¹⁸⁸Pb in the i13/2–p3/2–f5/2–p1/2 shell model with a contact force

¹⁸⁸Pb is modelled as six neutrons outside an inert ¹⁸²Pb core, in the finite basis of the orbits 0i13/2, 2p3/2, 1f5/2 and 2p1/2 at ε = 0, 0.7, 1 and 1.6 MeV. They interact only through the contact force −C b³ δ(r₁ − r₂), for oscillator orbitals of length b, with C = 50 MeV. Bound the ground-state energy E, the lowest of 13,130 levels.

Bounds are rounded outwards (lower ones down, upper ones up). Gaps come from the printed numbers.

Some diagonal elements of the interaction V, in MeV:
i13/2–i13/2, J = 0, 2, 4, 6, 8, 10, 12: −2.35, −0.58, −0.31, −0.20, −0.14, −0.09, −0.06
i13/2–p3/2, J = 5…8: −0.30, 0, −0.10, 0
i13/2–f5/2, J = 4…9: 0, −0.06, 0, −0.12, 0, −0.32
p3/2–p3/2, J = 0, 2: −1.45, −0.29
p3/2–f5/2, J = 1…4: 0, −0.09, 0, −0.31
f5/2–f5/2, J = 0, 2, 4: −1.30, −0.30, −0.12
Between J = 0 pairs in i13/2, p3/2, f5/2, p1/2, V ≈ [−2.35, −0.64, −0.93, −0.45; −0.64, −1.45, −0.66, −1.02; −0.93, −0.66, −1.30, −0.46; −0.45, −1.02, −0.46, −0.72].

Average over all determinants of (i13/2)⁶. Pair counts times means of the unrounded V are 15·(−0.181) for i13/2–i13/2. With Σε = 0, this centroid gives E ≤ −2.71.

H is the sum over 15 pairs of V + (ε₁ + ε₂)/5, whose lowest eigenvalues are at least −3.475 (J = 0⁺), −1.251 (J = 0⁺), −0.967 (J = 2⁺) and −0.413 (J = 4⁺). So E ≥ 15·(−3.475) ≥ −52.13. By Yang's bound one pair state holds at most 6·22/(2·26) = 33/13 pairs, so filling the multiplets gives E ≥ (33/13)·(−3.475) + (33/13)·(−1.251) + (129/13)·(−0.967) ≥ −21.60.

Minimizing ⟨H⟩ over two-body density matrices that obey necessary conditions gives a lower bound. Coupled to good angular momentum, the matrix has 67 entries. D, Q and G require ⟨O†O⟩ ≥ 0 for O = aa, a†a† and a†a, and T1 and T2 require ⟨O†O + OO†⟩ ≥ 0 for a†a†a† and a†a†a, in blocks labelled by the rank and parity of O. Where a row's optimum clearly violates a block not yet imposed, one is named.
conditions | blocks, largest size | E ≥ | gap | violated eigenvalue | time
D | 15, 6 | −52.123 | 706% | G(1⁺): −1.2 | 20 ms
DQ | 30, 6 | −52.123 | 706% | G(1⁺): −1.2 | 30 ms
DG | 35, 9 | −8.876 | 0.62% | T2(9/2⁺): −0.013 | 50 ms
DQG | 50, 9 | −8.876 | 0.62% | T2(9/2⁺): −0.013 | 60 ms
+T1 | 80, 16 | −8.876 | 0.62% | T2(9/2⁺): −0.013 | 0.1 s
+T2 | 115, 50 | −8.841 | 0.049% | – | 1 s
From above, Hartree–Fock (90 ms) gives −3.856, seniority 0 (15 states, 6 ms) gives −8.838 and diagonalization in the better parity sector (6,644 states, 0.1 s) gives −8.838. So −8.841 ≤ E ≤ −8.838 MeV, with the lower bound from the +T2 row, whose own certificate isn't printed. Gaps to that upper bound are shares of 6.128 MeV, the trial state's gain below the centroid.

In the trial state, the DQG certificate's squares make up its gap of 0.038 MeV (D 89%, G 11%). Of its 20 G blocks, these matter most. Listed, from unrounded values, are the lowest eigenvalue at the DQ optimum, the MeV lost if the block is dropped, its squares' value in the trial state, and the main transitions in its leading square.
block | eigenvalue | loss | value | transitions
(1⁺) | −1.22 | 2.0 | <0.001 | 46% i13/2→i13/2, 18% p3/2→p3/2, 10% f5/2→p3/2
(9⁺) | −0.90 | 0.33 | <0.001 | 100% i13/2→i13/2
(3⁺) | −1.22 | 0.14 | <0.001 | 70% i13/2→i13/2, 13% p3/2→p3/2, 6% p1/2→f5/2

The orbits' occupations (uncertified), and the number of pairs in the fullest J = 0 state, with I the total spin:
optimum | i13/2 | p3/2 | f5/2 | p1/2 | pairs | ⟨I²⟩
DQ | 3.16 | 1.22 | 1.10 | 0.51 | 15.00 | −675.2
DQG | 4.65 | 0.62 | 0.57 | 0.16 | 2.43 | 0.0
+T1 | 4.65 | 0.62 | 0.57 | 0.16 | 2.43 | 0.0
+T2 | 4.60 | 0.65 | 0.59 | 0.16 | 2.44 | 0.008
Hartree–Fock | 6.00 | 0 | 0 | 0 | 0.43 | 33.0
seniority 0 | 4.60 | 0.65 | 0.59 | 0.16 | 2.44 | 0
diagonalization | 4.60 | 0.65 | 0.59 | 0.16 | 2.44 | 0

Neighbouring nuclei, with the same H, have these two lower bounds and upper bound:
nucleus | DQG | +T2 | E ≤
¹⁸⁶Pb | −5.94 | −5.92 | −5.91
¹⁸⁷Pb | −7.41 | −7.39 | −5.85
¹⁸⁸Pb | −8.88 | −8.85 | −8.83
¹⁸⁹Pb | −10.35 | −10.29 | −8.72
¹⁹⁰Pb | −11.81 | −11.74 | −11.72
Removing a neutron from ¹⁸⁸Pb changes E by 1.44 to 3.00 MeV. E(¹⁸⁷Pb) + E(¹⁸⁹Pb) − 2E(¹⁸⁸Pb) is between −0.02 and 3.13, which leaves its sign open.